Band minimum with Rashba spin–orbit coupling and a Zeeman term, in a hexagonal lattice with plane group p31m

A spin-½ particle in the infinite plane has H = p² + p₁σy − p₂σx + 0.2 σz + V, where p₁ and p₂ are the components of −i∇ along ∇x and across it (on the side of ∇y), and

V = C₁ + 0.8 C₂
C₁ = cos(2x − y) + cos(x − 2y) + cos(x + y)
C₂ = sin(3x − 2y) + sin(3x − y) − sin(2x − 3y) − sin(2x + y) − sin(x − 3y) − sin(x + 2y)

The coordinates are the phases bᵢ·r of the cell's reciprocal basis, so ∇² = ∂x² + ∂x∂y + ∂y², with energies in units of ħ²b₁²/2m. Reciprocal vectors G = (h, j) have integer entries, and |G|² = h² + hj + j². Bound its least energy E₁ over all Bloch vectors.

Bounds are rounded outwards (lower ones down, upper ones up), and squared distances are rounded up. Percentages come from the printed numbers.

Term by term V ≥ −(1×3 + 0.8×6) = −7.8, and subdividing the cell proves V ≥ v = −4.24. First bound E₀, the least energy of p² + V, whose eigenfunction is positive and so fully symmetric.

function | t = p² | mean square
f₁ = 1 | 0 | 1
f₂ = cos(2x − y) + cos(x − 2y) + cos(x + y) | 3 | 3/2
f₃ = sin(3x − 2y) + sin(3x − y) − sin(2x − 3y) − sin(2x + y) − sin(x − 3y) − sin(x + 2y) | 7 | 3
f₄ = cos 3x + cos 3y + cos(3x − 3y) | 9 | 3/2
f₅ = cos(4x − 2y) + cos(2x − 4y) + cos(2x + 2y) | 12 | 3/2
f₆ = sin(4x − 3y) + sin(4x − y) − sin(3x − 4y) − sin(3x + y) − sin(x − 4y) − sin(x + 3y) | 13 | 3
f₇ = sin(5x − 3y) + sin(5x − 2y) − sin(3x − 5y) − sin(3x + 2y) − sin(2x − 5y) − sin(2x + 3y) | 19 | 3

C₁f₁ = f₂
C₂f₁ = f₃
Vf₁ = f₂ + 0.8 f₃
C₁f₂ = (3/2) f₁ + f₂ + f₄ + (1/2) f₅
C₂f₂ = −(1/2) f₃ + (1/2) f₆ + (1/2) f₇
Vf₂ = 1.5 f₁ + f₂ − 0.4 f₃ + f₄ + 0.5 f₅ + 0.4 f₆ + 0.4 f₇

Orthogonal to f₁ and f₂, p² + V ≥ t + v ≥ 1 − 4.24 = −3.24. So E = −3.241 is a lower bound if the Schur complement of p² + V − E on f₁ and f₂ is nonnegative. Each other function lowers that by at most the product of its couplings over t + v − E, which leaves [[a, b], [b, c]], with
a = 3.241 − 1.92/6.001 ≥ 2.921
c = 10.8615 − 0.48/6.001 − 1.5/8.001 − 0.375/11.001 − 0.48/12.001 − 0.48/18.001 ≥ 10.4932
|b| = |1.5 + 0.96/6.001| ≤ 1.66
As a > 0 and ac ≥ b², E₀ ≥ −3.241. From above, f₁ + u f₂ has energy (3 u + 6 u²)/(1 + 1.5 u²), and u = −0.23 gives E₀ ≤ −0.345. More functions give −0.6874 ≤ E₀ ≤ −0.6873.

Without V the least energy is min [p² − √(p² + 0.04)] = −0.29, so E₁ ≥ −4.530. Multiplying the minimizing spinor plane wave by that eigenfunction gives E₁ ≤ E₀ − 0.29 ≤ −0.977. Completing squares, H = (p₁ + 0.5σy)² + (p₂ − 0.5σx)² − 0.5 + 0.2σz + V. A gauge field, even a matrix one, can't bring the kinetic energy below that of the spinor's modulus, so this diamagnetic inequality gives E₁ ≥ E₀ − 0.5 − 0.2 ≥ −1.388. Or give a share s of p² to the spin terms and the rest to V, and add the two parts' least energies. These rows include the best of s = 0.1, 0.2, …, 0.9:

s | spin part ≥ | lattice part ≥ | E₁ ≥
0.2 | −1.258 | −0.831 | −2.089
0.4 | −0.641 | −1.052 | −1.693
0.6 | −0.441 | −1.438 | −1.879

V's symmetries, with the spin turned to match and time reversed for each reflection, leave 1/6 of the zone, a quadrilateral with corners Γ = (0, 0), M = (1/2, 0), M′ = (0, 1/2) and K = (1/3, 1/3). Keep 374 spinor waves, and use H ≥ p² − |p| − 4.44 on the rest, with |p| ≥ |G| − max |k|, in a Schur complement at energy 0.4, to get a lower matrix. Cut the domain into cells, and let μ be the lower matrix's least eigenvalue at k, which is at most the lowest band there. For any point c, μ − |k − c|² is concave in k, so its least value at the corners bounds the whole cell. With rounded entries, eight triangles give E₁ ≥ −1.094:

corners | μ there | c | squared distance to c | least difference
Γ, (0, 1/4), (1/6, 1/6) | −1.042, −1.055, −1.058 | (0.1, 0.1) | 0.030, 0.018, 0.014 | −1.073
Γ, (1/4, 0), (1/6, 1/6) | −1.042, −1.053, −1.058 | (0.1, 0.1) | 0.030, 0.018, 0.014 | −1.072
(0, 1/4), M′, (1/6, 1/6) | −1.055, −1.074, −1.058 | (0.07, 0.37) | 0.028, 0.013, 0.032 | −1.090
(1/12, 1/3), M′, K | −1.068, −1.074, −1.071 | (0.16, 0.42) | 0.021, 0.020, 0.023 | −1.094
(1/6, 1/6), (1/12, 1/3), K | −1.058, −1.068, −1.071 | (0.24, 0.29) | 0.030, 0.020, 0.015 | −1.088
(1/6, 1/6), (1/3, 1/12), K | −1.058, −1.068, −1.071 | (0.29, 0.24) | 0.030, 0.020, 0.015 | −1.088
(1/4, 0), M, (1/6, 1/6) | −1.053, −1.074, −1.058 | (0.37, 0.07) | 0.028, 0.013, 0.032 | −1.090
(1/3, 1/12), M, K | −1.068, −1.074, −1.071 | (0.42, 0.16) | 0.021, 0.020, 0.023 | −1.094

Ritz's value at M′ gives E₁ ≤ −1.073113. The slack is the distance to the best upper bound, as a share of E₀ − E₁ ≈ 0.386. Now bisect the worst cell repeatedly, each half keeping its parent's bound if that is better. Here the corner values and distances aren't rounded.

method | E₁ ≥ | slack | time
diamagnetic | −1.388 | 82% | –
sharing, s = 0.4 | −1.693 | 161% | –
two triangles | −1.141 | 18% | 0.4 s
eight triangles | −1.093 | 5.2% | 2.3 s
30 triangles | −1.0758 | 0.70% | 9.3 s
120 triangles | −1.073139 | 0.0067% | 40 s

So −1.073139 ≤ E₁ ≤ −1.073113. At Γ the band is at least −1.042, so the minimum isn't there. The spin terms gain between 1.33 and 1.34 times what they do without V. At other couplings:

spin–orbit terms times | E₀ − E₁ | without V | a near-best k
0.5 | [0.229, 0.230] | 0.200 | (0, 0)
1 | [0.385, 0.386] | 0.290 | (0, 0.50)
1.5 | [0.860, 0.861] | 0.580 | (0, 0)